Weighted clusters for the SU(3) Heisenberg model on a four-coordinated trigonal net, J = (1, 1)

SU(3) spins, each with three colours, sit on an infinite four-coordinated trigonal net. Its 3D cell has six sites (A1 to A6), and A2(0,−1,0) is A2 shifted by (0,−1,0) cells. Each cell's twelve bonds form two symmetry classes:
class 1, J₁ = 1: A1–A2, A1–A2(0,−1,0), A3–A4, A3–A4(1,1,1), A5–A6, A5–A6(1,0,0) (making chains)
class 2, J₂ = 1: A1–A5, A1–A5(0,0,1), A2–A3, A2–A3(0,0,1), A4–A6, A4–A6(0,0,−1) (making chains)
H = Σ J Pᵢⱼ counts each bond once. Pᵢⱼ swaps two sites' colours. Bound the ground-state energy per site, e.

Bounds are rounded outwards (lower ones down, upper ones up), and a tiny safety margin can shift even round values. Unless stated otherwise, gaps and percentages come from the printed numbers.

Let p₁, p₂ be the means of ⟨P⟩ over each class. Then e = p₁ + p₂. The contents of Young diagrams with at most three rows show 2p₁ + 2p₂ ≥ −2 on a four-arm star (A1, A2, A5, A2(0,−1,0), A5(0,0,1)). Multiplying by 0.5 gives e ≥ −1.0000.

Any state bounds e from above. These repeat a unit along the given cell vectors, perhaps with commuting or disjoint gates on top, so that interval arithmetic can evaluate them on the infinite lattice.
optimized unit | repeated by | e ≤
six unentangled spins | (1,0,0) (0,1,0) (0,0,1) | 10⁻⁶
one 10-site, one 8-site and one 6-site cluster | (1,1,2) (1,0,0) (0,1,−2) | −0.4500
one 10-site, one 8-site and one 6-site cluster joined by eight 3-site gates | (1,1,2) (1,0,0) (0,1,−2) | −0.5469

For Anderson's cluster bound, spread one cell's total couplings, 6 for p₁ and 6 for p₂, over the matching terms in a cluster, to make an operator W. Averaged over its symmetry copies, ⟨W⟩ = 6e in the ground state, so e ≥ λ/6 for its lowest eigenvalue λ. The weights can be tuned, and other terms added with weights that cancel over equivalent places, since neither changes that average. These are five of 38 clusters tried with tuned weights, each the best trade-off of bound and simplicity in its size range, except one, picked as a weaker contrast:
I, A1 with its four neighbours: A1, A5, A5(0,0,1), A2, A2(0,−1,0)
II, a class-2 bond with its six neighbours: A1, A5, A2, A6, A1(0,0,−1), A5(0,0,1), A2(0,−1,0), A6(1,0,0)
III, A1 with its four neighbours and four further sites: A1, A5, A5(0,0,1), A2, A2(0,−1,0), A3(0,−1,0), A3(0,0,1), A6(1,0,0), A6(0,0,1)
IV, A1 with its four neighbours and four further sites: A1, A5, A5(0,0,1), A2, A2(0,−1,0), A6(1,0,0), A6(0,0,1), A3, A3(0,−1,1)
V, a class-1 bond with its six neighbours and two further sites: A1, A2, A5, A3(0,0,1), A3, A5(0,0,1), A1(0,1,0), A2(0,−1,0), A4, A6(0,0,1)

The table has certified lower bounds on e, with the number of free weights in brackets. The gap is from a row's best bound to the best trial state's energy, relative to 1.2136, that state's depth below the infinite-temperature energy 2/3.
cluster | sites | bonds by class | equal weights | tuned weights | added pair terms | added three-site terms | gap | seconds
I | 5 | 2+2 | −1.0001 | none free | none free | none free | 37% | <0.1
II | 8 | 4+3 | −1.1189 | −0.9909 (2) | −0.9909 (4) | −0.9875 (8) | 36% | 0.6
III | 9 | 4+4 | −1.3471 | −1.0001 (2) | −1.0001 (6) | −0.9911 (12) | 37% | 1
IV | 9 | 4+4 | −1.3471 | −1.0001 (2) | −1.0001 (4) | −0.9968 (8) | 37% | 1
V | 10 | 5+4 | −1.2342 | −0.9802 (3) | −0.9688 (8) | not run | 35% | 2
On V, tuned weights close 37% of the gap from −1.2342 and added pair terms 1.7%. The 8 sites of II beat the 9 of IV by 0.0093.

Number the sites of V from 1 to 10. Each row's terms share its weight evenly.
for | terms | equal weight | mean in a ground state of that W | tuned weight
p₁ | 1–2 | 1.2 | 0.047 | 3.13
p₁ | 1–8, 2–7 | 2.4 | −0.796 | 2.51
p₁ | 5–9, 6–10 | 2.4 | −0.928 | 0.36
p₂ | 1–3, 2–4 | 3 | −0.871 | 2.7
p₂ | 1–6, 2–5 | 3 | −0.237 | 3.3
Equal weights let p₁ be −0.928 on 5–9 but 0.047 on the equivalent 1–2. Tuning gives these two terms the weights 0.18 and 3.1, and both means become −0.347 in a mixture of the tuned W's lowest states. For the Young diagrams [4,4,2], [5,3,2], [4,3,3], [6,2,2], [6,3,1], W's lowest levels are −5.8819, −5.8806, −5.8803, −5.8582, −5.3595, and no other sector goes below the least of them. With these rounded weights, interval Cholesky factorization proves W ≥ −5.8820, so e ≥ −0.9804. The table's −0.9802 comes from a separate certificate, with the weights tuned to seven decimals.

That optimum still tells apart operators that the lattice makes equivalent. Added terms equalize the sets (a) and (b) in turn, each the best of up to four tried, using four of the five further free weights.
set | added terms | mean just before its turn | weight
(a) | P on 1–5, 2–6 | 0.410 | 0.353
(a) | P on 1–10, 2–9 | 0.345 | −0.106
(a) | P on 3–8, 4–7 | 0.088 | −0.247
(b) | P on 1–4, 2–3 | 0.526 | 0.303
(b) | P on 3–9, 4–10 | 0.083 | −0.069
(b) | P on 5–7, 6–8 | 0.331 | −0.234
The five earlier weights are now 2.816, 2.712, 0.472, 2.754, 3.246. With this rounding, W ≥ −5.8134, so e ≥ −0.9689, a gain of 0.0115. With unrounded weights, the two steps bring 53% and 47% of the gain. The table's −0.9688 comes from a separate certificate, with all eight free weights tuned to seven decimals.

The best lower bound is the table's entry for V with added pair terms, whose certificate isn't printed. So −0.9688 ≤ e ≤ −0.5469, which is 0.5469 to 0.9688 below the unentangled state's 0.
uncertified mean | optimum of cluster V | best trial state | difference × coefficient in e
p₁ | −0.3197 | −0.2446 | 0.0751
p₂ | −0.6491 | −0.3023 | 0.3468
The last column adds up to 0.4219, which is cluster V's gap.

Retuning cluster II, without added terms, at other values of J₂ gives these bounds, beside its uncertified means:
J₂ | e ≥ | p₁ | p₂
0.25 | −0.9366 | −0.98 | 0.17
0.5 | −0.9160 | −0.91 | −0.004
0.75 | −0.9367 | −0.82 | −0.16
1.25 | −1.0987 | −0.40 | −0.56
1.5 | −1.2493 | −0.32 | −0.62
2 | −1.5799 | −0.21 | −0.69
Used as a trial state at another J₂, the original ground state has energy e + (p₂)(J₂ − 1), which can't be below that row's bound. Since e ≤ −0.5469, J₂ = 0.25 gives p₂ ≤ (−0.9366 + 0.5469)/(−0.75) ≤ 0.520.